H in a harmonic wire, odd in z: a two-sided bound from Temple's inequality, and the terms that raise the lower bound

An electron moves at distance r from a charge 1 fixed at the origin, and at distance ρ from the z axis. A harmonic trap centred on the origin has frequency 0 along z and 0.25 across. E is the lowest level with angular momentum 0 about the z axis that is odd in z. In atomic units
  H = −∇²/2 + V, with V = ρ²/32 − 1/r.
The task is to bound E from both sides, without a basis set. Proved bounds are rounded outwards at each step, starting from unrounded values. The window and the final percentages come from the printed energies, and a number after “at most” is rounded up.

The configurations are 0 ≤ ρ ≤ r. The lowest state is unique and has no nodes beyond those that its symmetry forces, so it is χ times a function of r and ρ, where χ = z. As ∇²χ = 0, ∇²(χf) = χΔf, where Δf = ∇²f + 2∇χ·∇f/χ. Then
  |∇r|² = 1, |∇ρ|² = 1, ∇r·∇ρ = ρ/r, Δr = 4/r, Δρ = 1/ρ.

Let E₁ be the next level among states of this form, or the start of their continuum if there is none. On these states (H − E)(H − E₁) ≥ 0, as no level lies between. For a trial state with mean ⟨H⟩ < E₁ and variance σ² = ⟨H²⟩ − ⟨H⟩², that gives
  ⟨H⟩ − σ²/(E₁ − ⟨H⟩) ≤ E ≤ ⟨H⟩ (Temple's inequality).
E₁ may be replaced by a proved lower bound that is still above ⟨H⟩, but not by a variational estimate, which is too high. So first bound E₁ from below.

Share the kinetic energy between K = −κ∇²/2 − 1/r and L = −η²∇²/2 + ρ²/32, with κ + η² = 1.
Take K first. This is hydrogen-like, with levels −1/(2κn²), and among all states with this symmetry there is one with n = 2 below those with n = 3. So its two lowest levels are at least K₀ = −1/(8κ) and K₁ = −1/(18κ).
Now take L. This is an oscillator with frequencies 0.25η across the axis and 0 along it. Motion along the axis is free, so the spectrum is continuous from its lowest point. So its two lowest levels are at least L₀ = 0.25η and L₁ = 0.25η.
By Weyl's inequality, E₁ is at least K₁ + L₀ and at least K₀ + L₁. Scan η from 0 to 0.95 in steps of 0.05. Some of the results, including the best, are:
  η | K₁ + L₀ | K₀ + L₁
  0 | −0.056 | −0.125
  0.3 | 0.013 | −0.063
  0.6 | 0.063 | −0.046
  0.9 | −0.068 | −0.433
  0.65 | 0.066 | −0.054
The best is η = 0.65, which proves E₁ ≥ 0.066.

Another way is to use 1/r ≤ 1/|z|. The motions along and across the axis then separate. Along it, an odd state vanishes at z = 0, so it obeys the radial equation of a hydrogen-like s state, whose two lowest levels are −1/2 and −1/8. Across it, there is an oscillator of frequency 0.25, whose two lowest levels with this angular momentum are 0.25 and 0.75. Exciting one or the other gives at least 0.125 or 0.250, which proves E₁ ≥ 0.125.

The better of these is E₁ ≥ 0.125. Now take ψ = χP exp(−S). For any function g,
  H(χg exp(−S)) = χ(Wg + ∇S·∇g − Δg/2) exp(−S), with W = V + ΔS/2 − |∇S|²/2.
The variance is the mean square of Hψ/ψ − ⟨H⟩, the deviation of the local energy. Each round shows how much of it lies in a few regions, but chooses its term by scanning a fixed list of 14 terms for P and 3 for S, with S limited to three terms in all. A constant in a denominator is tried at two values, and the better is used. Terms are ranked by the lower bound that they give. The best term, one of the next four, the one with the lowest ⟨H⟩ and a few drawn at random are shortlisted and optimized more thoroughly, and the best of them is kept. A large variational calculation, which is no part of the proof, is done first to set the regions and the constants, to measure gains and to judge when to stop.
The tables below are only computed. Those of the shortlists use unrounded values, and leave out near-ties with the best. For each state that is kept, P is optimized again after S is rounded, and ⟨H⟩ and σ² are enclosed by quadrature with rigorous error bounds.

Start with S = 0.82r and P = 1. The local energy is
  W = 0.64/r − 0.3362 + 0.03125ρ²,
so its mean and variance follow from those of its terms, which are shown rounded:
  term | mean | covariances with the terms so far
  1/r | 0.41000 | 0.05603
  ρ² | 4.4616 | −0.610, 33.18
Then ⟨H⟩ ≈ 0.06563 and σ² ≤ 0.0310. Temple's correction is at most 0.0310/0.0593 ≤ 0.523, which proves −0.458 ≤ E ≤ 0.0657.

Round 1. Of four regions, which may overlap, those with the most variance are:
  region | probability | share of σ² | mean deviation there
  r < 1.5 | 10% | 29% | 0.21
  r > 6 | 3% | 29% | 0.30
  ρ > 3 | 14% | 46% | 0.23
With S = αr, some shortlisted terms for P have these values of ∇S·∇g − Δg/2:
  g = ρ⁴/r: −8ρ²/r + 5ρ⁴/r³ + 3αρ⁴/r²
  g = r³: 3αr² − 9r
  g = ρ²/r: −2/r + 3ρ²/r³ + αρ²/r²
With all the parameters optimized again for each shortlisted term:
  term | its coefficient | ⟨H⟩ | σ² | lower bound
  ρ⁴/r in P | −0.0023 | 0.05356 | 0.0215 | −0.247
  ρ² in S | 0.083 | 0.02778 | 7.81×10⁻⁴ | 0.0197
  r³ in P | −0.0012 | 0.05866 | 0.0224 | −0.279
  ρ²/r in P | −0.14 | 0.03862 | 0.0142 | −0.126
Keep ρ² in S. Rounded, S = 0.51r + 0.084ρ² and P = 1.
Then ⟨H⟩ ≈ 0.027997 and σ² ≤ 8.02×10⁻⁴. Temple's correction is at most 8.02×10⁻⁴/0.0970 ≤ 0.00827, which proves 0.01972 ≤ E ≤ 0.02800.

Round 2. Of four regions, which may overlap, those with the most variance are:
  region | probability | share of σ² | mean deviation there
  r > 6 | 11% | 36% | 0.041
  ρ < 0.5 | 8% | 3% | 0.017
  ρ > 3 | 7% | 31% | 0.022
With S = αr + βρ², some shortlisted terms for P have these values of ∇S·∇g − Δg/2:
  g = r: −2/r + α + 2βρ²/r
  g = r²ρ²: −2r² − 9ρ² + 4αrρ² + 4βr²ρ² + 4βρ⁴
  g = r²: −5 + 2αr + 4βρ²
  g = ρ²/(2 + r): −2/(2 + r) + 2αρ²/(r(2 + r)) + 4βρ²/(2 + r) + 4ρ²/(r(2 + r)²) − αρ²/(2 + r)² − 2βρ⁴/(r(2 + r)²) − ρ²/(2 + r)³
With all the parameters optimized again for each shortlisted term:
  term | its coefficient | ⟨H⟩ | σ² | lower bound
  r in P | 0.27 | 0.025645 | 3.71×10⁻⁴ | 0.02191
  r²ρ² in P | −0.00022 | 0.026639 | 4.27×10⁻⁴ | 0.02230
  r² in P | −0.0085 | 0.025987 | 3.57×10⁻⁴ | 0.02238
  ρ²/(2 + r) in P | 0.17 | 0.026146 | 2.20×10⁻⁴ | 0.02392
  r² in S | 0.019 | 0.025872 | 2.81×10⁻⁴ | 0.02304
Keep ρ²/(2 + r) in P, although r in P gives a lower ⟨H⟩. Rounded, S = 0.53r + 0.103ρ² and P = 1 + 0.17ρ²/(2 + r).
Then ⟨H⟩ ≈ 0.026189 and σ² ≤ 2.26×10⁻⁴. Temple's correction is at most 2.26×10⁻⁴/0.0988 ≤ 0.00229, which proves 0.02389 ≤ E ≤ 0.02619.

Round 3. Of four regions, which may overlap, those with the most variance are:
  region | probability | share of σ² | mean deviation there
  r > 6 | 9% | 41% | 0.029
  ρ < 0.5 | 8% | 5% | −0.006
  ρ > 3 | 7% | 37% | −0.002
With S = αr + βρ², some shortlisted terms for P have these values of ∇S·∇g − Δg/2:
  g = ρ⁴/r: −8ρ²/r + 5ρ⁴/r³ + 3αρ⁴/r² + 8βρ⁴/r − 2βρ⁶/r³
  g = ρ⁴/(2 + r)²: −8ρ²/(2 + r)² + 4αρ⁴/(r(2 + r)²) + 8βρ⁴/(2 + r)² + 12ρ⁴/(r(2 + r)³) − 2αρ⁴/(2 + r)³ − 4βρ⁶/(r(2 + r)³) − 3ρ⁴/(2 + r)⁴
With all the parameters optimized again for each shortlisted term:
  term | its coefficient | ⟨H⟩ | σ² | lower bound
  ρ⁴/r in P | 0.0054 | 0.025904 | 1.41×10⁻⁴ | 0.02448
  r² in P | −0.0072 | 0.025484 | 1.05×10⁻⁴ | 0.02443
  r² in S | 0.011 | 0.025351 | 4.98×10⁻⁵ | 0.02485
  ρ⁴/(2 + r)² in P | 0.044 | 0.025882 | 1.28×10⁻⁴ | 0.02459
Keep r² in S. Rounded, S = 0.5r + 0.091ρ² + 0.011r² and P = 1 + 0.13ρ²/(2 + r).
Then ⟨H⟩ ≈ 0.0253448 and σ² ≤ 4.93×10⁻⁵. Temple's correction is at most 4.93×10⁻⁵/0.0996 ≤ 4.95×10⁻⁴, which proves 0.024849 ≤ E ≤ 0.025345.

Round 4. Of four regions, which may overlap, those with the most variance are:
  region | probability | share of σ² | mean deviation there
  r > 6 | 5% | 44% | −0.007
  ρ < 0.5 | 8% | 9% | −0.0041
  ρ > 3 | 7% | 32% | −0.001
With S = αr + βρ² + γr², some shortlisted terms for P have these values of ∇S·∇g − Δg/2:
  g = r²ρ²: −2r² − 9ρ² + 4αrρ² + 4βr²ρ² + 4βρ⁴ + 8γr²ρ²
  g = ρ²/r: −2/r + 3ρ²/r³ + αρ²/r² + 4βρ²/r − 2βρ⁴/r³ + 2γρ²/r
  g = r: −2/r + α + 2βρ²/r + 2γr
  g = ρ⁶/r⁴: −18ρ⁴/r⁴ + 22ρ⁶/r⁶ + 2αρ⁶/r⁵ + 12βρ⁶/r⁴ − 8βρ⁸/r⁶ + 4γρ⁶/r⁴
With all the parameters optimized again for each shortlisted term:
  term | its coefficient | ⟨H⟩ | σ² | lower bound
  r²ρ² in P | −0.00018 | 0.0253089 | 2.34×10⁻⁵ | 0.025074
  ρ⁴/(2 + r)² in P | 0.028 | 0.0252654 | 1.46×10⁻⁵ | 0.025119
  ρ²/r in P | −0.011 | 0.0253511 | 4.77×10⁻⁵ | 0.024872
  r in P | 0.035 | 0.0253378 | 4.65×10⁻⁵ | 0.024872
  ρ⁶/r⁴ in P | 0.0045 | 0.0252977 | 2.95×10⁻⁵ | 0.025002
  ρ²/(5 + r) in P | no gain (meaning under about 1% of what is left to gain)
Keep ρ⁴/(2 + r)² in P. Rounded, S = 0.506r + 0.102ρ² + 0.009r² and P = 1 + 0.163ρ²/(2 + r) + 0.028ρ⁴/(2 + r)².
Then ⟨H⟩ ≈ 0.0252672 and σ² ≤ 1.49×10⁻⁵. Temple's correction is at most 1.49×10⁻⁵/0.0997 ≤ 1.50×10⁻⁴, which proves 0.025117 ≤ E ≤ 0.025268.

Round 5. Of four regions, which may overlap, those with the most variance are:
  region | probability | share of σ² | mean deviation there
  r < 1.5 | 6% | 16% | 0.0004
  r > 6 | 5% | 45% | −0.003
  ρ > 3 | 7% | 26% | 0.0018
With S = αr + βρ² + γr², some shortlisted terms for P have these values of ∇S·∇g − Δg/2:
  g = rρ⁴: −8rρ² − 6ρ⁴/r + 5αρ⁴ + 8βrρ⁴ + 2βρ⁶/r + 10γrρ⁴
  g = r³: −9r + 3αr² + 6βrρ² + 6γr³
With all the parameters optimized again for each shortlisted term:
  term | its coefficient | ⟨H⟩ | σ² | lower bound
  ρ²/(5 + r) in P | 0.16 | 0.0252689 | 1.13×10⁻⁵ | 0.025156
  rρ⁴ in P | −0.000026 | 0.0252648 | 1.08×10⁻⁵ | 0.025157
  r³ in P | 0.00059 | 0.0252482 | 1.07×10⁻⁵ | 0.025141
  r²ρ² in P | −0.00015 | 0.0252680 | 8.41×10⁻⁶ | 0.025184
Keep r²ρ² in P, although r³ in P gives a lower ⟨H⟩. Rounded, S = 0.507r + 0.094ρ² + 0.009r² and P = 1 + 0.137ρ²/(2 + r) + 0.017ρ⁴/(2 + r)² − 0.00014r²ρ².
Then ⟨H⟩ ≈ 0.02527351 and σ² ≤ 9.07×10⁻⁶. Temple's correction is at most 9.07×10⁻⁶/0.0997 ≤ 9.10×10⁻⁵, which proves 0.0251825 ≤ E ≤ 0.0252736.

Round 6. Of four regions, which may overlap, those with the most variance are:
  region | probability | share of σ² | mean deviation there
  r < 1.5 | 6% | 14% | 0.0008
  r > 6 | 5% | 61% | −0.007
  ρ > 3 | 7% | 26% | 0.0011
With S = αr + βρ² + γr², some shortlisted terms for P have these values of ∇S·∇g − Δg/2:
  g = ρ⁴: −8ρ² + 4αρ⁴/r + 8βρ⁴ + 8γρ⁴
  g = 1/(30 + r²): 5/(30 + r²)² − 2αr/(30 + r²)² − 4βρ²/(30 + r²)² − 4γr²/(30 + r²)² − 4r²/(30 + r²)³
With all the parameters optimized again for each shortlisted term:
  term | its coefficient | ⟨H⟩ | σ² | lower bound
  ρ⁴ in P | −0.00010 | 0.02526576 | 7.55×10⁻⁶ | 0.0251900
  1/(30 + r²) in P | 1.5 | 0.02526115 | 7.48×10⁻⁶ | 0.0251862
  ρ²/(5 + r) in P | 0.12 | 0.02526729 | 7.14×10⁻⁶ | 0.0251957
  r³ in P | 0.00068 | 0.02524293 | 2.59×10⁻⁶ | 0.0252170
  r in P | 0.096 | 0.02525684 | 6.66×10⁻⁶ | 0.0251901
Keep r³ in P. Rounded, S = 0.498r + 0.088ρ² + 0.0136r² and P = 1 + 0.115ρ²/(2 + r) + 0.0126ρ⁴/(2 + r)² − 0.00024r²ρ² + 0.0007r³.
Then ⟨H⟩ ≈ 0.02524296 and σ² ≤ 2.66×10⁻⁶. Temple's correction is at most 2.66×10⁻⁶/0.0997 ≤ 2.67×10⁻⁵, which proves 0.0252162 ≤ E ≤ 0.0252430.
Only six rounds were planned, so stop here.

The window is 2.7×10⁻⁵ wide, at most 1.2×10⁻⁴ of the binding energy below the continuum for this symmetry at 0.25. The large variational calculation gives E ≈ 0.0252397 and E₁ ≤ 0.169 (computed). So 88% of the window lies below E, and a better bound on E₁ could cut Temple's correction by at most 31%.